Raising a lower bound with T1 and T2 operators, a few at a time: 6 electrons in 6 orbitals of cyclopentadienone with its O–C2 bond stretched to 1.95 Å

Cyclopentadienone (C₅H₄O, SMILES O=C1C=CC=C1, with its heavy atoms numbered from the left), with its O–C2 bond stretched from 1.20 to 1.95 Å. Bond lengths in Å: C5–C6 1.33; C2–C6 1.50. We keep 6 electrons in 6 atom-centred combinations of RHF/6-31G orbitals, and freeze the other 36. They are 1 = p(O→C2), 2 = sp(C2→O), 3 = sp(C2→C6), 4 = sp(C6→C2), 5 = px(C5), 6 = px(C6).

Let a_p and b_p remove an up and a down electron from orbital p, and E_pq = a_p†a_q + b_p†b_q. Then H = Σ h_pq E_pq + ½ Σ (pq|rs) (E_pq E_rs − δ_qr E_ps) is defined by these rounded integrals, with h_pq = h_qp and (pq|rs) = (qp|rs) = (rs|pq). Any others are set to zero. That can drop small repulsion integrals, apart from their mean field, which we add to h. With that and the rounding, this H is only a model of the active space. Energies are in millihartree.
h11 = −1442, h22 = −2455, h33 = −2618, h44 = −2487, h55 = −1623, h66 = −2200, h12 = −175, h13 = −5, h14 = −15, h23 = −152, h24 = −18, h34 = −486, h56 = −142
(11|11) = 823, (11|22) = 362, (11|33) = 265, (11|44) = 196, (11|55) = 132, (11|66) = 175, (22|22) = 723, (22|33) = 585, (22|44) = 342, (22|55) = 197, (22|66) = 281, (33|33) = 811, (33|44) = 498, (33|55) = 248, (33|66) = 378, (44|44) = 804, (44|55) = 320, (44|66) = 604, (55|55) = 606, (55|66) = 328, (66|66) = 598
(12|12) = 8, (23|23) = 51, (24|24) = 8, (26|26) = 2, (34|34) = 14, (36|36) = 6, (46|46) = 66, (56|56) = 6
(11|12) = −26, (11|13) = −6, (11|14) = −3, (11|23) = −4, (11|24) = 14, (11|34) = −4, (22|12) = 6, (22|13) = −2, (22|23) = 5, (22|24) = 27, (22|34) = −11, (22|56) = 3, (33|12) = −6, (33|13) = 11, (33|23) = 31, (33|34) = 19, (44|13) = 7, (44|14) = −5, (44|23) = 26, (44|24) = −44, (44|34) = 19, (44|56) = −19, (55|13) = 3, (55|24) = −16, (55|56) = −18, (66|13) = 5, (66|14) = −3, (66|23) = 20, (66|24) = −31, (66|34) = 3, (66|56) = −15
(12|23) = −2, (13|23) = −2, (23|24) = −7, (23|34) = 7, (24|34) = −3, (24|56) = 2, (25|46) = 2, (26|46) = −4, (35|36) = 2, (35|46) = 3, (36|46) = 7, (45|46) = −5

E₀ is the lowest energy of this finite-basis H for N↑ = 3 up and N↓ = 3 down electrons. Write u_p = a_p†a_p and d_p = b_p†b_p for the occupations. ⟨H⟩ is linear in the moments, the expectation values of normal-ordered products, which make up the reduced density matrices (RDMs). As H is real, we can take the state to be real, so that a product and its adjoint have the same moment. We also average every state over exchanging up and down, so that ⟨d1⟩ = ⟨u1⟩ and so on. Minimizing ⟨H⟩ over all values of the moments that meet a chosen set of necessary conditions is a semidefinite program, and gives a lower bound (the variational 2-RDM method, or bootstrap).

The N-representability conditions that we impose are:
- Sum rules: ⟨(N↑ − 3)X⟩ = ⟨(N↓ − 3)X⟩ = 0, where X is 1, a_p†a_q or b_p†b_q.
- The square O†O has ⟨O†O⟩ ≥ 0 for every real combination O of the operators in a chosen basis, so that their moment matrix ⟨A†B⟩ is positive semidefinite. It has a block for each way of changing N↑ and N↓, up to exchanging them: a†a (with b†b and 1), a†b, aa, ba, a†a†, a†b†, a and a†. Complete blocks give the P (pair), Q (hole pair) and G (particle–hole) conditions.

For a cubic operator O, the three-body terms cancel in the anticommutator {O†, O} = O†O + OO†, which we take as its square. So ⟨{O†, O}⟩ ≥ 0 is one more condition on the same moments (Erdahl). Cubic operators in the basis get blocks of their own, with entries ⟨{A†, B}⟩. The blocks are a†aa (with b†ba) and b†aa, which if complete give the T2 condition, and aaa and baa, which give T1. As in the T2′ condition, block a†aa can also take linear operators L′ and L″, through ⟨(O + L′)†(O + L′) + (O + L″)(O + L″)†⟩ ≥ 0. We still write this as ⟨{O†, O}⟩, counting L′ and L″ among O's terms and marking them, as in a1′ and a1″.

This H is small enough to diagonalize, so we do that first. To make a trial state, we take the main kets of the exact lowest state, and optimize and round their amplitudes. This trial state, which we don't normalize, gives an upper bound. In its kets, pq creates the singlet pair a_p†b_q† + a_q†b_p†, and pp creates a_p†b_p†.
ψ = 500|22 34 56⟩ + 425|22 44 56⟩ + 404|22 33 56⟩ + 386|12 34 56⟩ + 365|22 34 66⟩ + 339|12 33 56⟩ + 327|22 33 66⟩ + 303|22 34 55⟩ + 299|12 34 66⟩ + 296|22 44 66⟩ + 293|12 44 56⟩ + 292|22 44 55⟩ + 290|12 33 66⟩ + 228|22 33 55⟩ + 223|12 34 55⟩ + 217|12 44 66⟩ + 192|12 44 55⟩ + 183|12 33 55⟩ + 134|11 34 56⟩ + 130|11 33 56⟩ + 115|11 33 66⟩ + 107|11 34 66⟩ + 95|11 44 56⟩ + 75|11 34 55⟩ + 73|11 44 66⟩ + 68|11 33 55⟩ − 67|14 22 56⟩ + 60|11 44 55⟩ − 53|13 22 56⟩ − 52|14 22 66⟩ − 46|13 22 66⟩ − 37|14 22 55⟩ − 27|13 22 55⟩ + 26|22 35 46⟩ − 24|23 44 66⟩ − 22|23 44 56⟩ + 20|12 35 46⟩ + 18|11 24 56⟩ − 18|13 44 66⟩ − 17|13 44 56⟩ + 17|24 33 66⟩ + 16|11 23 56⟩ + 15|11 23 66⟩ + 15|11 24 66⟩ − 15|33 44 56⟩ + 14|14 33 66⟩ − 14|22 55 66⟩ + 12|14 23 56⟩ + 11|14 23 66⟩ − 11|33 44 55⟩ + 10|11 24 55⟩ + 9|24 33 56⟩ + 8|11 23 55⟩ − 8|12 55 66⟩ + 8|14 33 56⟩ − 8|22 33 44⟩ − 8|33 44 66⟩ + 7|11 35 46⟩ − 7|12 33 44⟩ − 7|23 44 55⟩ + 6|14 23 55⟩ − 5|13 44 55⟩ − 5|15 22 46⟩ + 3|25 36 44⟩
Its energy is U ≈ −9329.078, and its correlation energy, counted from the determinant of its most occupied natural orbitals, is 66. The orbitals hold 0.59, 1.41, 1.02, 0.97, 0.92 and 1.08 electrons, each rounded separately. By the gap we mean U minus the lower bound, and by a gain or loss a rise or fall of the lower bound. We also use E₀ to judge our progress and decide when to stop.

We start with every linear and quadratic operator in the basis. The bound is then −9332.42.

At each step we look for single operators or small groups that would rule out the current minimizer, and shortlist them, mainly by cheap estimates that use ψ. We try each candidate by solving again, and keep the one that raises the bound most per operator. Those that we show or work through are picked afterwards: the winner, and a sample that favours large gains and violations. Choices are made before rounding, and ties or very near ties are broken arbitrarily. Gains, losses and computed bounds follow from the rounded gaps, so a very small gain or loss shows as zero. Moments, matrix entries, weights and other diagnostics are each rounded from unrounded values, so they can disagree in the last digits, or show as zero when small. Numbers are computed in floating point unless they are called proved. Proved bounds are rounded outwards, and the windows between them come from the printed numbers, as do percentages. By the minimizer we mean the optimal moments, taken near their analytic centre if they aren't unique.

The dual solution is a certificate: it writes ⟨H⟩ as the bound plus nonnegative terms, such as weighted squares. A term's slack is its value in ψ, so the slacks add up to the gap and show where the bound, or ψ, falls short. In a tight certificate, an operator's square can therefore have a large weight only if the operator nearly annihilates ψ. A certificate's split into squares isn't unique, so squares that we quote in different places can come from different splits.

Step 1. The gap is 3.34. We try 33 candidates, and show 7.
Terms with most slack, taking at most one from each block: the square of a4†a6 + b4†b6 + 0.99 a3†a5 − 0.99 a6†a4 + … with weight 18 has 0.8; the square of a3†b3 − 0.5 a3†b4 + 0.35 a4†b3 + 0.31 a4†b4 + … with weight 409 has 0.32.
The off-diagonal moments that lower the minimizer's energy most, relative to ψ, are ⟨a4†b6†b4a6⟩ = −0.017 (−0.010 in ψ; coefficient 132 in ⟨H⟩, counting every term with this moment), ⟨a2†b2†b3a3⟩ = −0.011 (−0.004 in ψ; coefficient 102 in ⟨H⟩), ⟨a2†b3†b2a3⟩ = −0.008 (−0.004 in ψ; coefficient 102 in ⟨H⟩) and ⟨d6a2†a4⟩ = 0.0240 (0.0220 in ψ; coefficient −124 in ⟨H⟩).
Gains from some candidates: a2†a6a5 → 0.02; b4†a6a3, b4†a5a4 and b6†a6a5 → 0.22; a4a3a1 and a4a3a2 → 0.10; b1a2a1, b4a3a1, b4a4a2, b1a4a3 and b2a4a3 → 0.42; b1a2a1, b4a3a1, b1a4a3 and b2a4a3 → 0.29; b2a2a1, b1a4a3 and b2a4a3 → 0.09; b1a3a1, b1a4a3 and b2a4a3 → 0.09.
A larger group can help where its members can't. So when progress is slow, we may also add many of a block's operators at once, and repeatedly drop those that the certificate needs least. Of the groups along the way that are small enough for one step (never over 14) and keep over 15% of the gain that the pruning starts with, we take the one that gains most per operator. Blocks that are hardly violated or lack fewer than four operators are left out. A dash means that the operators added gain too little to be worth pruning, or that pruning left no such group. In blocks a†aa, b†aa and baa the pruning starts from only 64 of the missing operators.
block | lowest eigenvalue if complete | missing operators | gain from all | group left by pruning | its gain | per operator
a†aa | −0.0084 | 318 | 3.21 | – | – | –
b†aa | −0.0033 | 90 | 2.42 | b1†a4a3, b2†a4a2, b3†a2a1, b3†a4a3, b3†a6a5, b4†a3a2, b4†a4a2, b5†a5a4, b6†a5a3 | 0.80 | 0.089
aaa | −0.0016 | 20 | 0.19 | – | – | –
baa | −0.0032 | 90 | 2.61 | b1a2a1, b1a3a1, b4a3a1, b2a3a2, b2a4a2, b3a4a2, b4a4a2, b1a4a3, b2a4a3, b3a4a3, b4a4a3, b5a5a3, b6a5a4, b4a6a5 | 1.21 | 0.086
We keep b1†a4a3, b2†a4a2, b3†a2a1, b3†a4a3, b3†a6a5, b4†a3a2, b4†a4a2, b5†a5a4 and b6†a5a3.

If a square averages to −v at the minimizer, forcing it up to zero should raise the bound by about kv²/2, where k is its stiffness. A new operator often gains more than that, since it allows other squares too. One extra solve gives the stiffness of every square: 1/k = gᵀ(∇²Φ)⁻¹g, where g is the gradient of that average with respect to the independent moments, and Φ = −μ Σ log det is the interior-point solver's barrier, summed over the blocks and scalar inequalities, at the central path's point with μ = gap/200.

Step 2. The gap is 2.543. We try 49 candidates, and show 6.
Slack in each block or other part of the certificate, leaving out any that rounds to zero: a†a 1.46, a†b 0.20, aa 0.01, ba 0.31, a†a† 0.03, a†b† 0.20, b†aa 0.33.
The minimizer has ⟨a3†b4†b6a5⟩ = 0.009 (0.004 in ψ; coefficient 12 in ⟨H⟩) and ⟨u4d5⟩ = 0.2366 (0.2338 in ψ). For A = b5†a5a4, B = b3†a6a5, C = b6†a6a4 and D = b6†a5a3,
⟨{A†, A}⟩ = ⟨u5⟩ + ⟨u4u5⟩ − ⟨u4d5⟩ − ⟨u5d5⟩ = 0.32211
⟨{A†, B}⟩ = ⟨a3†b4†b6a5⟩ = 0.00875, ⟨{B†, B}⟩ = ⟨u3⟩ − ⟨u3d5⟩ − ⟨u3d6⟩ + ⟨u5u6⟩ = 0.0003
⟨{A†, C}⟩ = −⟨a5†b6†b5a6⟩ = −0.33625, ⟨{B†, C}⟩ = −⟨a3†b4†b5a6⟩ = −0.00879, ⟨{C†, C}⟩ = ⟨u6⟩ + ⟨u4u6⟩ − ⟨u4d6⟩ − ⟨u6d6⟩ = 0.3508
⟨{A†, D}⟩ = −⟨a3†b5†b6a4⟩ = −0.2140, ⟨{B†, D}⟩ = ⟨a3†b3†b6a6⟩ = −0.0050, ⟨{C†, D}⟩ = ⟨a3†a5†a6a4⟩ = 0.2215, ⟨{D†, D}⟩ = ⟨u6⟩ + ⟨u3u5⟩ − ⟨u3d6⟩ − ⟨u5d6⟩ = 0.149
So O = A − 0.8B + 0.8C + 0.2D has ⟨{O†, O}⟩ = −0.0011, against 0.00050 in ψ.
Adding b6†a6a4 would give the enlarged matrix the lowest eigenvalue −0.00054, whose eigenvector's square has stiffness 130000, which suggests a gain of 0.019. It gains 0.071.
Other candidates:
add | lowest eigenvector of the enlarged matrix | eigenvalue −v | eigenvector's square in ψ | k | kv²/2 | gain
b4†a4a3 | 0.6 b1†a4a3 + 0.5 b3†a2a1 − 0.4 b4†a4a3 + 0.3 b3†a4a3 + … | −0.00021 | 0.00050 | 410000 | 0.009 | 0.028
a4a3a1, a4a3a2 | 0.9 a4a3a2 + 0.4 a4a3a1 | −0.0012 | 0.00031 | 79000 | 0.057 | 0.060
a6a5a1 | a6a5a1 | −0.00046 | 0.00031 | 200000 | 0.021 | 0.024
a6a5a1, a6a5a2 | 0.9 a6a5a1 − 0.4 a6a5a2 | −0.0012 | 0.00031 | 79000 | 0.057 | 0.060
b1a3a2, b4a3a2, b3a4a2 | 0.7 b3a4a2 − 0.7 b4a3a2 + 0.03 b1a3a2 | −0.00067 | 0.00040 | 390000 | 0.088 | 0.090
We keep b6†a6a4, which takes two electrons from sp(C6→C2) and px(C6) and puts one into px(C6). To see why b5†a5a4 and b6†a6a4 go together, note that (b5†a5a4)†|12 34 56⟩ = −(b6†a6a4)†|12 34 56⟩ and (b5†a5a4)†|12 35 46⟩ = (b6†a6a4)†|12 34 56⟩. In ψ, |12 34 56⟩ and |12 35 46⟩ have amplitudes 386 and 20, so they cancel in the adjoint of b5†a5a4 + 0.95 b6†a6a4. Its square averages to 0.0004 in ψ, against 0.33 for b5†a5a4 alone. The new certificate has b6†a6a4 in the square of b3†a6a5 − 0.51 b5†a5a4 − 0.39 b6†a6a4 + 0.24 b3†a4a3 + …, with weight 203.

Step 3. The gap is 2.472. We try 50 candidates, and show 6.
Terms with most slack: the square of a4†a6 + b4†b6 − 0.78 a6†a4 − 0.78 b6†b4 + … with weight 14 has 0.37; the square of b3†a4a3 − 0.37 b3†a6a5 − 0.22 b1†a4a3 + 0.22 b5†a5a4 + … with weight 425 has 0.18.
Off the diagonal, the energy is lowered most by ⟨a4†b6†b4a6⟩ = −0.016 (−0.010 in ψ; coefficient 132 in ⟨H⟩), ⟨d6a2†a4⟩ = 0.027 (0.022 in ψ; coefficient −124 in ⟨H⟩), ⟨a2†b2†b3a3⟩ = −0.009 (−0.004 in ψ; coefficient 102 in ⟨H⟩) and ⟨a2†a3⟩ = 0.0132 (0.0124 in ψ; coefficient −608 in ⟨H⟩).
The minimizer has ⟨u3d6⟩ = 0.2905 (0.2879 in ψ) and ⟨a3†b4†b6a5⟩ = 0.008 (0.004 in ψ; coefficient 12 in ⟨H⟩). For A = b3†a6a5, B = b6†a5a3, C = b5†a5a4 and D = b6†a5a2,
⟨{A†, A}⟩ = ⟨u3⟩ − ⟨u3d5⟩ − ⟨u3d6⟩ + ⟨u5u6⟩ = 0.000305
⟨{A†, B}⟩ = ⟨a3†b3†b6a6⟩ = −0.00452, ⟨{B†, B}⟩ = ⟨u6⟩ + ⟨u3u5⟩ − ⟨u3d6⟩ − ⟨u5d6⟩ = 0.1495
⟨{A†, C}⟩ = ⟨a3†b4†b6a5⟩ = 0.00769, ⟨{B†, C}⟩ = −⟨a3†b5†b6a4⟩ = −0.2140, ⟨{C†, C}⟩ = ⟨u5⟩ + ⟨u4u5⟩ − ⟨u4d5⟩ − ⟨u5d5⟩ = 0.3221
⟨{A†, D}⟩ = ⟨a2†b3†b6a6⟩ = 0.00272, ⟨{B†, D}⟩ = ⟨u5a2†a3⟩ − ⟨d6a2†a3⟩ = 0.0045, ⟨{C†, D}⟩ = −⟨a2†b5†b6a4⟩ = −0.0230, ⟨{D†, D}⟩ = ⟨u6⟩ + ⟨u2u5⟩ − ⟨u2d6⟩ − ⟨u5d6⟩ = 0.154
So O = A − 0.12B − 0.11C − 0.03D has ⟨{O†, O}⟩ = −0.000045, against 0.00020 in ψ.
Adding b6†a5a2 would give eigenvalue −0.00024 and stiffness 790000, so we expect 0.023. It gains 0.047.
Other candidates:
add | eigenvector | −v | in ψ | k | kv²/2 | gain
b1†a3a1 | 0.8 b1†a4a3 + 0.5 b3†a2a1 − 0.2 b3†a4a3 + 0.024 b1†a3a1 + … | −0.000090 | 0.00038 | 2000000 | 0.008 | 0.019
b1†a6a5 | 0.6 b1†a6a5 + 0.4 b5†a5a4 + 0.4 b1†a4a3 + 0.3 b3†a2a1 + … | −0.00033 | 0.00033 | 100000 | 0.005 | 0.041
b2†a4a3 | 0.6 b1†a4a3 − 0.6 b2†a4a3 − 0.4 b5†a5a4 − 0.3 b6†a6a4 + … | −0.00077 | 0.00053 | 62000 | 0.018 | 0.051
b4†a4a3, b6†a6a3, b6†a5a4 | 0.8 b4†a4a3 + 0.4 b6†a5a4 − 0.3 b1†a4a3 − 0.3 b6†a6a3 + … | −0.0014 | 0.00065 | 99000 | 0.10 | 0.197
a6a5a1, a6a5a2 | 0.9 a6a5a1 − 0.4 a6a5a2 | −0.0012 | 0.00031 | 78000 | 0.056 | 0.063
We keep b4†a4a3, b6†a6a3 and b6†a5a4. Note that (b6†a5a4)†|12 33 66⟩ = (b6†a6a3)†|12 34 56⟩. These kets have amplitudes 290 and 386 in ψ, so they cancel in the adjoint of b6†a5a4 − 0.75 b6†a6a3. Its square averages to 0.0087 in ψ, against 0.18 for b6†a5a4 alone. The new certificate has b6†a6a3 in the square of b4†a4a3 + 0.37 b6†a5a4 − 0.32 b6†a6a3 + 0.24 b3†a2a1 + …, with weight 143, and its cross terms with b6†a6a3 supply 91 of the coefficient 132 of ⟨a4†b6†b4a6⟩ in ⟨H⟩.

Step 4. The gap is 2.275. We try 31 candidates, and show 9.
(a) The minimizer has ⟨u2d3⟩ = 0.3499 (0.3530 in ψ) and ⟨a1†b2†b3a4⟩ = 0.008 (0.004 in ψ; coefficient 0 in ⟨H⟩). For A = b3a4a2, B = b4a3a2 and C = b2a2a1,
⟨{A†, A}⟩ = 1 − ⟨u2⟩ − ⟨u3⟩ − ⟨u4⟩ + ⟨u2u4⟩ + ⟨u2d3⟩ + ⟨u3d4⟩ = 0.2772
⟨{A†, B}⟩ = ⟨a3†b4†b3a4⟩ = 0.28558, ⟨{B†, B}⟩ = 1 − ⟨u2⟩ − ⟨u3⟩ − ⟨u4⟩ + ⟨u2u3⟩ + ⟨u2d4⟩ + ⟨u3d4⟩ = 0.2934
⟨{A†, C}⟩ = −⟨a1†b2†b3a4⟩ = −0.0079, ⟨{B†, C}⟩ = −⟨a1†b2†b4a3⟩ = −0.0066, ⟨{C†, C}⟩ = 1 − ⟨u1⟩ − 2⟨u2⟩ + ⟨u1u2⟩ + ⟨u1d2⟩ + ⟨u2d2⟩ = 0.004
So O = A − 0.96B + 0.3C has ⟨{O†, O}⟩ = −0.0013, against 0.0011 in ψ.
Adding b2a2a1, b4a3a2 and b3a4a2 would give eigenvalue −0.00060 and stiffness 430000, so we expect 0.077. They gain 0.070, though none of them helps alone.
(b) The minimizer has ⟨d4a1†a2⟩ = 0.2030 (0.2050 in ψ; coefficient 0 in ⟨H⟩) and ⟨u1d3⟩ = 0.1634 (0.1607 in ψ). For A = b1†a4a3, B = b2†a4a3 and C = b2†a4a2,
⟨{A†, A}⟩ = ⟨u1⟩ − ⟨u1d3⟩ − ⟨u1d4⟩ + ⟨u3u4⟩ = 0.00102
⟨{A†, B}⟩ = ⟨a1†a2⟩ − ⟨d3a1†a2⟩ − ⟨d4a1†a2⟩ = 0.00212, ⟨{B†, B}⟩ = ⟨u2⟩ − ⟨u2d3⟩ − ⟨u2d4⟩ + ⟨u3u4⟩ = 0.0051
⟨{A†, C}⟩ = −⟨a1†b2†b3a2⟩ = −0.0015, ⟨{B†, C}⟩ = −⟨d2a2†a3⟩ + ⟨u4a2†a3⟩ = −0.0274, ⟨{C†, C}⟩ = ⟨u2⟩ + ⟨u2u4⟩ − ⟨u2d2⟩ − ⟨u2d4⟩ = 0.251
So O = A − 0.8B − 0.1C has ⟨{O†, O}⟩ = −0.00068, against 0.0011 in ψ.
Adding b2†a4a3 would give eigenvalue −0.0010 and stiffness 81000, so we expect 0.041. It gains 0.091.
Gains from other candidates: b1†a2a1 → 0.054; b1†a3a2 → 0.074; b2†a2a1 → 0.018; b3†a4a2 and b5†a5a3 → 0.053; b6†a6a1 → 0.065; a6a5a1 → 0.034; a6a5a1 and a6a5a2 → 0.087.
We keep b2†a4a3, which takes two electrons from sp(C2→C6) and sp(C6→C2) and puts one into sp(C2→O).

Step 5. The gap is 2.184. We try 48 candidates, and show 13.
(a) The minimizer has ⟨d6a1†a3⟩ = −0.028 (−0.025 in ψ; coefficient 20 in ⟨H⟩) and ⟨a3†b4†b6a5⟩ = 0.009 (0.004 in ψ; coefficient 12 in ⟨H⟩). For A = b1†a6a5, B = b3†a6a5, C = b5†a5a4 and D = b6†a6a4,
⟨{A†, A}⟩ = ⟨u1⟩ − ⟨u1d5⟩ − ⟨u1d6⟩ + ⟨u5u6⟩ = 0.00027
⟨{A†, B}⟩ = ⟨a1†a3⟩ − ⟨d5a1†a3⟩ − ⟨d6a1†a3⟩ = 0.00022, ⟨{B†, B}⟩ = ⟨u3⟩ − ⟨u3d5⟩ − ⟨u3d6⟩ + ⟨u5u6⟩ = 0.00046
⟨{A†, C}⟩ = ⟨a1†b4†b6a5⟩ = −0.00278, ⟨{B†, C}⟩ = ⟨a3†b4†b6a5⟩ = 0.00912, ⟨{C†, C}⟩ = ⟨u5⟩ + ⟨u4u5⟩ − ⟨u4d5⟩ − ⟨u5d5⟩ = 0.3212
⟨{A†, D}⟩ = −⟨a1†b4†b5a6⟩ = 0.00245, ⟨{B†, D}⟩ = −⟨a3†b4†b5a6⟩ = −0.00937, ⟨{C†, D}⟩ = −⟨a5†b6†b5a6⟩ = −0.33548, ⟨{D†, D}⟩ = ⟨u6⟩ + ⟨u4u6⟩ − ⟨u4d6⟩ − ⟨u6d6⟩ = 0.3513
So O = A − 0.9B + 0.5C + 0.46D has ⟨{O†, O}⟩ = −0.00041, against 0.00053 in ψ.
Adding b1†a6a5 would give eigenvalue −0.00053 and stiffness 99000, so we expect 0.014. It gains 0.064.
(b) The minimizer has ⟨u4d5⟩ = 0.2373 (0.2338 in ψ) and ⟨a3†b4†b6a5⟩ = 0.009 (0.004 in ψ; coefficient 12 in ⟨H⟩). For A = b4†a6a5, B = b5†a6a4 and C = b6†a6a3,
⟨{A†, A}⟩ = ⟨u4⟩ − ⟨u4d5⟩ − ⟨u4d6⟩ + ⟨u5u6⟩ = 0.00027
⟨{A†, B}⟩ = −⟨a4†b4†b5a5⟩ = 0.00474, ⟨{B†, B}⟩ = ⟨u5⟩ + ⟨u4u6⟩ − ⟨u4d5⟩ − ⟨u5d6⟩ = 0.1494
⟨{A†, C}⟩ = −⟨a3†b4†b6a5⟩ = −0.00912, ⟨{B†, C}⟩ = −⟨a3†b5†b6a4⟩ = −0.2134, ⟨{C†, C}⟩ = ⟨u6⟩ + ⟨u3u6⟩ − ⟨u3d6⟩ − ⟨u6d6⟩ = 0.322
So O = A + 0.16B + 0.13C has ⟨{O†, O}⟩ = −0.00020, against 0.00019 in ψ.
Adding b4†a6a5 and b5†a6a4 would give eigenvalue −0.00064 and stiffness 220000, so we expect 0.045. They gain 0.072, and separately they gain 0.021 and 0.020.
Gains from other candidates: b1†a3a2 → 0.047; b3†a4a1 → 0.029; b5†a5a1 → 0.056; b5†a5a3 → 0.026; b6†a6a1 → 0.055; a4a2a1 and a4a3a2 → 0.017; a4a3a1 and a4a3a2 → 0.039; a6a5a1 and a6a5a2 → 0.039; a6a5a1 and a6a5a3 → 0.017; b4a5a3 and b5a6a5 → 0.058; b4a5a4, b3a6a4 and b6a6a5 → 0.031.
We keep b1†a6a5, which takes two electrons from px(C5) and px(C6) and puts one into p(O→C2).

Step 6. The gap is 2.120. We try 48 candidates, and show 7.
add | eigenvector | −v | in ψ | k | kv²/2 | gain
b1†a3a2 | 0.7 b4†a4a3 + 0.3 b2†a4a3 − 0.3 b3†a4a3 + 0.1 b1†a3a2 + … | −0.00049 | 0.00052 | 210000 | 0.025 | 0.044
b6†a6a1 | 0.5 b4†a4a3 + 0.4 b3†a4a3 + 0.4 b6†a5a4 + 0.03 b6†a6a1 + … | −0.00030 | 0.00077 | 790000 | 0.036 | 0.060
b5†a5a1 | 0.5 b4†a4a3 + 0.4 b3†a4a3 + 0.4 b6†a5a4 − 0.03 b5†a5a1 + … | −0.00030 | 0.00078 | 690000 | 0.031 | 0.060
b5†a5a3 | 0.6 b4†a4a3 − 0.6 b6†a6a3 − 0.4 b5†a5a3 − 0.2 b2†a4a3 + … | −0.00071 | 0.00043 | 76000 | 0.019 | 0.027
a4a2a1, a6a5a1 | 0.9 a6a5a1 + 0.3 a4a2a1 | −0.00011 | 0.00027 | 53000 | <0.001 | 0.001
a4a3a1, a4a3a2 | 0.9 a4a3a2 + 0.4 a4a3a1 | −0.00048 | 0.00031 | 150000 | 0.017 | 0.021
b6a5a4, b5a6a4, b2a6a5 | 0.6 b6a5a4 − 0.6 b5a6a4 + 0.5 b2a6a5 | −0.00033 | 0.00026 | 28000 | 0.002 | 0.002
We keep b6†a6a1, which takes two electrons from p(O→C2) and px(C6) and puts one into px(C6).

Step 7. The gap is 2.060. We try 48 candidates, and show 6.
add | eigenvector | −v | in ψ | k | kv²/2 | gain
b1†a3a2 | 0.6 b4†a4a3 − 0.4 b3†a4a3 + 0.3 b2†a4a3 + 0.1 b1†a3a2 + … | −0.00042 | 0.00048 | 230000 | 0.020 | 0.036
b5†a5a3 | 0.6 b6†a6a3 − 0.5 b4†a4a3 + 0.4 b5†a5a3 + 0.3 b2†a4a3 + … | −0.00068 | 0.00051 | 71000 | 0.016 | 0.028
b6†a6a2 | 0.6 b4†a4a3 + 0.4 b3†a4a3 + 0.4 b6†a5a4 − 0.023 b6†a6a2 + … | −0.00015 | 0.00035 | 1600000 | 0.018 | 0.030
a6a3a1, a5a4a2, a5a4a3 | a5a4a3 + 0.06 a5a4a2 − 0.06 a6a3a1 | −0.00016 | 0.00039 | 230000 | 0.003 | 0.004
a6a5a1, a6a5a2 | 0.9 a6a5a1 − 0.4 a6a5a2 | −0.00045 | 0.00031 | 150000 | 0.015 | 0.017
b4a6a3, b4a5a4, b6a6a5 | b6a6a5 − 0.09 b4a6a3 + 0.07 b4a5a4 | −0.00034 | 0.00015 | 520000 | 0.030 | 0.029
We keep b1†a3a2, which takes two electrons from sp(C2→O) and sp(C2→C6) and puts one into p(O→C2).

Step 8. The gap is 2.024. We try 48 candidates, and show 6.
add | eigenvector | −v | in ψ | k | kv²/2 | gain
b3†a3a2 | 0.5 b4†a4a2 + 0.5 b3†a3a2 − 0.5 b5†a5a4 − 0.4 b6†a6a4 + … | −0.00060 | 0.00037 | 59000 | 0.011 | 0.024
b3†a4a2 | 0.6 b4†a4a3 − 0.4 b3†a2a1 + 0.3 b3†a4a2 + 0.3 b6†a5a4 + … | −0.00040 | 0.00065 | 150000 | 0.012 | 0.031
b5†a5a3 | 0.6 b6†a6a3 + 0.6 b2†a4a3 + 0.4 b5†a5a3 − 0.2 b4†a4a3 + … | −0.0010 | 0.00050 | 49000 | 0.025 | 0.036
b6†a5a2 | 0.6 b3†a6a5 + 0.5 b4†a4a3 + 0.3 b6†a5a4 − 0.09 b6†a5a2 + … | −0.00021 | 0.00042 | 710000 | 0.016 | 0.030
b4a6a3, b4a5a4, b6a6a5 | b6a6a5 − 0.09 b4a6a3 + 0.07 b4a5a4 | −0.00035 | 0.00016 | 520000 | 0.032 | 0.033
b4a5a4, b3a6a4, b6a6a5 | b6a6a5 − 0.07 b3a6a4 + 0.05 b4a5a4 | −0.00028 | 0.000092 | 650000 | 0.025 | 0.024
We keep b5†a5a3, which takes two electrons from sp(C2→C6) and px(C5) and puts one into px(C5). Note that b6†a6a3|12 34 56⟩ = −b5†a5a3|12 34 56⟩ and b6†a6a3|12 35 46⟩ = b5†a5a3|12 34 56⟩. In ψ, |12 34 56⟩ and |12 35 46⟩ have amplitudes 386 and 20, so they cancel in b6†a6a3 + 0.95 b5†a5a3. Its square averages to 0.0004 in ψ, against 0.33 for b6†a6a3 alone. The new certificate has b5†a5a3 in the square of b3†a6a5 + 0.6 b6†a6a3 − 0.47 b4†a4a3 + 0.45 b5†a5a3 + …, with weight 50.

Step 9. The gap is 1.988. We try 48 candidates, and show 11.
(a) The minimizer has ⟨u4d5⟩ = 0.2372 (0.2338 in ψ) and ⟨a3†b4†b6a5⟩ = 0.009 (0.004 in ψ; coefficient 12 in ⟨H⟩). For A = b4†a6a5, B = b6†a5a4, C = b6†a6a3 and D = b6†a6a1,
⟨{A†, A}⟩ = ⟨u4⟩ − ⟨u4d5⟩ − ⟨u4d6⟩ + ⟨u5u6⟩ = 0.000313
⟨{A†, B}⟩ = ⟨a4†b4†b6a6⟩ = −0.00546, ⟨{B†, B}⟩ = ⟨u6⟩ + ⟨u4u5⟩ − ⟨u4d6⟩ − ⟨u5d6⟩ = 0.1773
⟨{A†, C}⟩ = −⟨a3†b4†b6a5⟩ = −0.00864, ⟨{B†, C}⟩ = ⟨a3†a6†a5a4⟩ = 0.2340, ⟨{C†, C}⟩ = ⟨u6⟩ + ⟨u3u6⟩ − ⟨u3d6⟩ − ⟨u6d6⟩ = 0.3227
⟨{A†, D}⟩ = −⟨a1†b4†b6a5⟩ = 0.0027, ⟨{B†, D}⟩ = ⟨a1†a6†a5a4⟩ = −0.014, ⟨{C†, D}⟩ = ⟨u6a1†a3⟩ − ⟨d6a1†a3⟩ = 0.007, ⟨{D†, D}⟩ = ⟨u6⟩ + ⟨u1u6⟩ − ⟨u1d6⟩ − ⟨u6d6⟩ = 0.33
So O = A − 0.15B + 0.14C − 0.02D has ⟨{O†, O}⟩ = −0.000081, against 0.00032 in ψ.
Adding b4†a6a5 would give eigenvalue −0.00036 and stiffness 330000, so we expect 0.021. It gains 0.035.
(b) The minimizer has ⟨u1u6⟩ = 0.1598 (0.1628 in ψ). For A = a6a2a1, B = a6a3a1 and C = a5a4a2,
⟨{A†, A}⟩ = 1 − ⟨u1⟩ − ⟨u2⟩ − ⟨u6⟩ + ⟨u1u2⟩ + ⟨u1u6⟩ + ⟨u2u6⟩ = 0.00157
⟨{A†, B}⟩ = −⟨a2†a3⟩ + ⟨u1a2†a3⟩ + ⟨u6a2†a3⟩ = 0.0150, ⟨{B†, B}⟩ = 1 − ⟨u1⟩ − ⟨u3⟩ − ⟨u6⟩ + ⟨u1u3⟩ + ⟨u1u6⟩ + ⟨u3u6⟩ = 0.241
⟨{A†, C}⟩ = −⟨a1†a6†a5a4⟩ = 0.0144, ⟨{B†, C}⟩ = 0, ⟨{C†, C}⟩ = 1 − ⟨u2⟩ − ⟨u4⟩ − ⟨u5⟩ + ⟨u2u4⟩ + ⟨u2u5⟩ + ⟨u4u5⟩ = 0.241
So O = A − 0.06B − 0.06C has ⟨{O†, O}⟩ = −0.00022, against 0.00042 in ψ.
Adding a6a2a1, a6a3a1 and a5a4a2 would give eigenvalue −0.00022 and stiffness 250000, so we expect 0.006. They gain 0.006, though none of them helps alone.
Gains from other candidates: b1†a4a1 → 0.018; b1†a4a2, b2†a4a1 and b3†a4a1 → 0.068; b2†a2a1 → 0.020; b3†a4a2 → 0.032; b4†a2a1 → 0.027; b5†a6a3 → 0.026; a6a5a1 and a6a5a2 → 0.013; b3a6a3, b3a5a4 and b5a6a5 → 0.065; b3a5a4, b4a5a4 and b5a6a5 → 0.083.
We keep b4†a6a5, which takes two electrons from px(C5) and px(C6) and puts one into sp(C6→C2). The new certificate has b4†a6a5 in the square of b4†a6a5 − 0.59 b3†a2a1 − 0.57 b3†a4a3 − 0.18 b1†a6a5 + …, with weight 99, and its cross terms with b4†a6a5 supply −36 of the coefficient −60 of ⟨a1†a4⟩ in ⟨H⟩.

Step 10. The gap is 1.953. We try 48 candidates, and show 7.
add | eigenvector | −v | in ψ | k | kv²/2 | gain
b3†a3a1 | 0.6 b4†a6a5 − 0.5 b4†a4a3 + 0.3 b6†a6a3 − 0.07 b3†a3a1 + … | −0.000064 | 0.00055 | 820000 | 0.002 | 0.005
b3†a3a2 | 0.5 b4†a4a2 − 0.5 b3†a6a5 + 0.5 b3†a3a2 + 0.3 b4†a4a3 + … | −0.00050 | 0.00045 | 100000 | 0.013 | 0.025
b4†a2a1 | 0.5 b4†a2a1 − 0.5 b1†a4a3 − 0.4 b3†a2a1 − 0.4 b1†a6a5 + … | −0.00019 | 0.00033 | 970000 | 0.018 | 0.039
b5†a6a4 | 0.7 b4†a6a5 + 0.3 b3†a4a3 + 0.3 b5†a6a4 + 0.3 b2†a4a3 + … | −0.00052 | 0.00022 | 130000 | 0.018 | 0.049
b6†a5a2 | 0.6 b3†a6a5 + 0.6 b4†a4a3 − 0.3 b5†a5a4 − 0.09 b6†a5a2 + … | −0.00020 | 0.00032 | 570000 | 0.011 | 0.023
a6a5a1, a6a5a2 | 0.9 a6a5a1 − 0.4 a6a5a2 | −0.00028 | 0.00031 | 140000 | 0.005 | 0.007
b4a6a3, b4a5a4, b6a6a5 | b6a6a5 − 0.08 b4a6a3 + 0.06 b4a5a4 | −0.00025 | 0.00011 | 640000 | 0.020 | 0.017
We keep b5†a6a4, which takes two electrons from sp(C6→C2) and px(C6) and puts one into px(C5).

Step 11. The gap is 1.904. We try 48 candidates, and show 6.
Slack by part: a†a 0.99, a†b 0.10, ba 0.21, a†a† 0.02, a†b† 0.17, b†aa 0.41.
add | eigenvector | −v | in ψ | k | kv²/2 | gain
b2†a4a1 | 0.6 b2†a4a3 + 0.5 b3†a4a3 − 0.3 b4†a4a3 − 0.1 b2†a4a1 + … | −0.00020 | 0.00049 | 220000 | 0.004 | 0.007
b3†a3a2 | 0.5 b4†a4a2 + 0.5 b3†a3a2 + 0.3 b6†a5a4 − 0.3 b3†a6a5 + … | −0.00051 | 0.00051 | 77000 | 0.010 | 0.017
b4†a2a1 | 0.6 b4†a2a1 − 0.4 b1†a4a3 − 0.4 b3†a2a1 + 0.3 b2†a4a3 + … | −0.00026 | 0.00040 | 740000 | 0.025 | 0.056
b5†a6a3 | 0.5 b5†a6a3 + 0.5 b3†a6a5 − 0.3 b1†a6a5 − 0.3 b2†a4a3 + … | −0.0010 | 0.00068 | 43000 | 0.022 | 0.052
a6a5a1, a6a5a2 | 0.9 a6a5a1 − 0.4 a6a5a2 | −0.00030 | 0.00031 | 150000 | 0.007 | 0.008
b3a5a4, b5a6a5 | b5a6a5 + 0.03 b3a5a4 | −0.00017 | 0.000090 | 2100000 | 0.030 | 0.036
We keep b4†a2a1, which takes two electrons from p(O→C2) and sp(C2→O) and puts one into sp(C6→C2). Note that b4†a2a1|13 22 56⟩ = −b4†a4a2|22 34 56⟩. These kets have amplitudes −53 and 500 in ψ, so they cancel in b4†a2a1 − 0.11 b4†a4a2. Its square averages to 0.00066 in ψ, against 0.0023 for b4†a2a1 alone. The new certificate has b4†a2a1 in the square of b1†a4a3 + 0.84 b1†a6a5 − 0.7 b4†a2a1 + 0.58 b3†a2a1 + …, with weight 141.

Step 12. The gap is 1.848. We try 29 candidates, and show 9.
Terms with most slack: the square of u5 + d5 − 0.5 u3 − 0.5 d3 + … with weight 197 has 0.27; the square of b4†a4a3 + 0.97 b3†a4a3 − 0.79 b3†a6a5 − 0.59 b4†a6a5 + … with weight 89 has 0.15; the square of a3†b3 + 0.62 a5†b5 + 0.58 a4†b3 + 0.56 a6†b5 + … with weight 124 has 0.06.
(a) The minimizer has ⟨u5d5⟩ = 0.1231 (0.1237 in ψ) and ⟨a3†b4†b6a5⟩ = 0.008 (0.004 in ψ; coefficient 12 in ⟨H⟩). For A = b5a6a5 and B = b3a5a4,
⟨{A†, A}⟩ = 1 − 2⟨u5⟩ − ⟨u6⟩ + ⟨u5u6⟩ + ⟨u5d5⟩ + ⟨u5d6⟩ = 0.00005
⟨{A†, B}⟩ = −⟨a3†b4†b6a5⟩ = −0.0079, ⟨{B†, B}⟩ = 1 − ⟨u3⟩ − ⟨u4⟩ − ⟨u5⟩ + ⟨u3d4⟩ + ⟨u3d5⟩ + ⟨u4u5⟩ = 0.27
So O = A + 0.03B has ⟨{O†, O}⟩ = −0.00018, against 0.00011 in ψ.
Adding b3a5a4 and b5a6a5 would give eigenvalue −0.00017 and stiffness 2100000, so we expect 0.030. They gain 0.040, though neither helps alone.
(b) The minimizer has ⟨a3†b4†b6a5⟩ = 0.008 (0.004 in ψ; coefficient 12 in ⟨H⟩) and ⟨u3d6⟩ = 0.2895 (0.2879 in ψ). For A = b3†a6a5, B = b5†a6a3, C = b5†a5a4 and D = b5†a6a4,
⟨{A†, A}⟩ = ⟨u3⟩ − ⟨u3d5⟩ − ⟨u3d6⟩ + ⟨u5u6⟩ = 0.00048
⟨{A†, B}⟩ = −⟨a3†b3†b5a5⟩ = 0.00471, ⟨{B†, B}⟩ = ⟨u5⟩ + ⟨u3u6⟩ − ⟨u3d5⟩ − ⟨u5d6⟩ = 0.1773
⟨{A†, C}⟩ = ⟨a3†b4†b6a5⟩ = 0.00785, ⟨{B†, C}⟩ = ⟨a3†a6†a5a4⟩ = 0.23431, ⟨{C†, C}⟩ = ⟨u5⟩ + ⟨u4u5⟩ − ⟨u4d5⟩ − ⟨u5d5⟩ = 0.3217
⟨{A†, D}⟩ = −⟨a3†b4†b5a5⟩ = 0.0026, ⟨{B†, D}⟩ = ⟨u6a3†a4⟩ − ⟨d5a3†a4⟩ = 0.0389, ⟨{C†, D}⟩ = ⟨u4a5†a6⟩ − ⟨d5a5†a6⟩ = 0.0223, ⟨{D†, D}⟩ = ⟨u5⟩ + ⟨u4u6⟩ − ⟨u4d5⟩ − ⟨u5d6⟩ = 0.150
So O = A + 0.37B − 0.3C − 0.07D has ⟨{O†, O}⟩ = −0.00024, against 0.00069 in ψ.
Adding b5†a6a3 would give eigenvalue −0.0010 and stiffness 52000, so we expect 0.026. It gains 0.058.
Gains from other candidates: b2†a4a1 → 0.009; b2†a6a5 → 0.005; b3†a4a1 → 0.026; b3†a3a2 → 0.009; b3†a4a2 → 0.028; b4†a4a1 → 0.012; b5†a6a1 → 0.022.
We keep b5†a6a3, which takes two electrons from sp(C2→C6) and px(C6) and puts one into px(C5).

Step 13. The gap is 1.790. We try 46 candidates, and show 9.
Off the diagonal, the energy is lowered most by ⟨a4†b6†b4a6⟩ = −0.015 (−0.010 in ψ; coefficient 132 in ⟨H⟩), ⟨a2†a3⟩ = 0.0134 (0.0124 in ψ; coefficient −608 in ⟨H⟩), ⟨d6a2†a4⟩ = 0.026 (0.022 in ψ; coefficient −124 in ⟨H⟩) and ⟨a2†b2†b3a3⟩ = −0.009 (−0.004 in ψ; coefficient 102 in ⟨H⟩).
add | eigenvector | −v | in ψ | k | kv²/2 | gain
b1†a2a1 | 0.7 b4†a4a3 − 0.4 b1†a2a1 + 0.3 b6†a5a4 + 0.3 b3†a4a3 + … | −0.000072 | 0.00043 | 640000 | 0.002 | 0.006
b1†a4a1 | 0.5 b2†a4a2 + 0.4 b1†a4a1 + 0.3 b5†a5a4 + 0.3 b3†a4a3 + … | −0.00044 | 0.00032 | 49000 | 0.005 | 0.014
b2†a3a1, b2†a3a2 | 0.4 b6†a6a3 + 0.4 b2†a3a1 + 0.3 b2†a3a2 + 0.3 b1†a3a2 + … | −0.00076 | 0.00047 | 22000 | 0.006 | 0.028
b5†a6a2 | 0.5 b4†a4a3 − 0.4 b5†a5a4 + 0.3 b3†a6a5 + 0.07 b5†a6a2 + … | −0.00020 | 0.00038 | 360000 | 0.007 | 0.019
b6†a5a2 | 0.6 b4†a4a3 − 0.4 b5†a5a4 + 0.4 b3†a6a5 − 0.1 b6†a5a2 + … | −0.00029 | 0.00046 | 320000 | 0.013 | 0.037
b6†a6a2 | 0.6 b4†a4a3 + 0.3 b5†a6a3 − 0.3 b5†a5a4 − 0.03 b6†a6a2 + … | −0.00027 | 0.00038 | 370000 | 0.013 | 0.027
a6a3a1, a5a4a2, a5a4a3 | a5a4a3 − 0.06 a6a3a1 + 0.06 a5a4a2 | −0.00036 | 0.00043 | 240000 | 0.016 | 0.016
b3a5a4, b5a6a5 | b5a6a5 + 0.03 b3a5a4 | −0.00018 | 0.000094 | 2100000 | 0.034 | 0.042
b4a5a4, b6a6a5 | b6a6a5 − 0.023 b4a5a4 | −0.000087 | 0.000094 | 1400000 | 0.005 | 0.005
We keep b6†a5a2, which takes two electrons from sp(C2→O) and px(C5) and puts one into px(C6).

Step 14. The gap is 1.753. We try 45 candidates, and show 7.
Gains from some candidates: b1†a4a1 → 0.015; b3†a4a1 → 0.022; b3†a3a2 → 0.007; b3†a4a2 → 0.022; b4†a3a1 → 0.004; a6a2a1, a6a3a1 and a5a4a3 → 0.014; b3a5a4 and b5a6a5 → 0.040.
We again add many operators at once and prune them. In blocks a†aa, b†aa and baa the pruning starts from only 64 of the missing operators.
block | lowest eigenvalue if complete | missing operators | gain from all | group left by pruning | its gain | per operator
a†aa | −0.0055 | 318 | 1.624 | u6a5, b5†b3a4, d5a5, b6†b4a3, d6a5, a5′, a5″ | 0.050 | 0.0071
b†aa | −0.0018 | 67 | 0.831 | b1†a4a2, b2†a3a1, b2†a3a2, b3†a4a1, b3†a3a2, b5†a4a1, b5†a4a2, b5†a5a2, b5†a4a3, b6†a2a1, b6†a3a1, b6†a4a2, b6†a6a2, b6†a4a3 | 0.348 | 0.025
aaa | −0.0013 | 20 | 0.207 | a5a2a1, a6a2a1, a5a3a1, a6a3a1, a5a4a1, a6a4a3 | 0.116 | 0.019
baa | −0.0021 | 90 | 1.041 | b1a2a1, b2a2a1, b1a3a1, b4a3a1, b2a3a2, b4a3a2, b2a4a2, b3a4a2, b4a4a2, b6a5a2, b5a6a2, b1a4a3, b3a4a3, b4a4a3 | 0.364 | 0.026
We keep b1a2a1, b2a2a1, b1a3a1, b4a3a1, b2a3a2, b4a3a2, b2a4a2, b3a4a2, b4a4a2, b6a5a2, b5a6a2, b1a4a3, b3a4a3 and b4a4a3.

At steps 2 and 7 we also tried adding many operators at once and pruning them, but got no better small group. With 37 operators added, the bound is −9330.467 and the gap is 1.389. We stop here to keep the program small.

To judge what completing one block would gain, we can add up kv²/2 over the negative eigenvectors that it would have at the last minimizer:
block | lowest eigenvalue | Σ kv²/2 | gain
a†aa | −0.0054 | 3.6 | 1.260
b†aa | −0.0021 | 0.40 | 0.566
aaa | −0.0012 | 0.071 | 0.104
baa | −0.0025 | 0.55 | 0.677
Completing every cubic block would leave a gap of 0.128.

To see which of the first 13 choices still matter, we take each out of the final basis in turn:
operators | gain when added | loss if removed now
b1†a4a3, b2†a4a2, b3†a2a1, b3†a4a3, b3†a6a5, b4†a3a2, b4†a4a2, b5†a5a4, b6†a5a3 | 0.80 | 1.001
b6†a6a4 | 0.071 | 0.046
b4†a4a3, b6†a6a3, b6†a5a4 | 0.197 | 0.401
b2†a4a3 | 0.091 | 0.038
b1†a6a5 | 0.064 | 0.038
b6†a6a1 | 0.060 | 0.048
b1†a3a2 | 0.036 | 0.086
b5†a5a3 | 0.036 | 0.037
b4†a6a5 | 0.035 | 0.104
b5†a6a4 | 0.049 | 0.116
b4†a2a1 | 0.056 | 0.006
b5†a6a3 | 0.058 | 0.086
b6†a5a2 | 0.037 | 0.058

The sum-of-squares certificate for the conditions that we chose, rounded to rational numbers and verified in exact arithmetic, proves E₀ ≥ −9330.468. These are some of its main squares:
weight | operator | slack
490 | u4 + 0.83 d4 + 0.64 u6 − 2.37 + … | 0.12
405 | b4†a4a3 − 0.22 b3†a4a3 + 0.15 b3†a6a5 − 0.14 b6†a6a3 + … | 0.10
302 | b1a2a1 − 0.46 b4a4a3 + 0.36 b2a2a1 − 0.28 b3a4a3 + … | 0.04
223 | b3†a6a5 − 0.48 b5†a5a4 − 0.25 b6†a6a4 − 0.22 b1†a4a3 + … | 0.06
208 | b4†a6a5 + 0.31 b6†a6a3 + 0.21 b5†a6a4 + 0.21 b5†a5a3 + … | 0.04
129 | b3a4a2 − 0.95 b4a3a2 + 0.81 b2a2a1 − 0.34 b6a5a2 + … | 0.08
Note that b3a4a2|22 34 56⟩ = b4a3a2|22 34 56⟩. So this ket of ψ is annihilated by b3a4a2 − b4a3a2. Its square averages to 0.0015 in ψ, against 0.28 for b3a4a2 alone.

With the trial state, we have proved −9330.468 ≤ E₀ ≤ −9329.078, a window of 1.390, or 2.1% of ψ's correlation energy. Our earlier diagonalization gave E₀ ≈ −9329.153, so the lower bound is off by 1.315 and the upper by 0.075.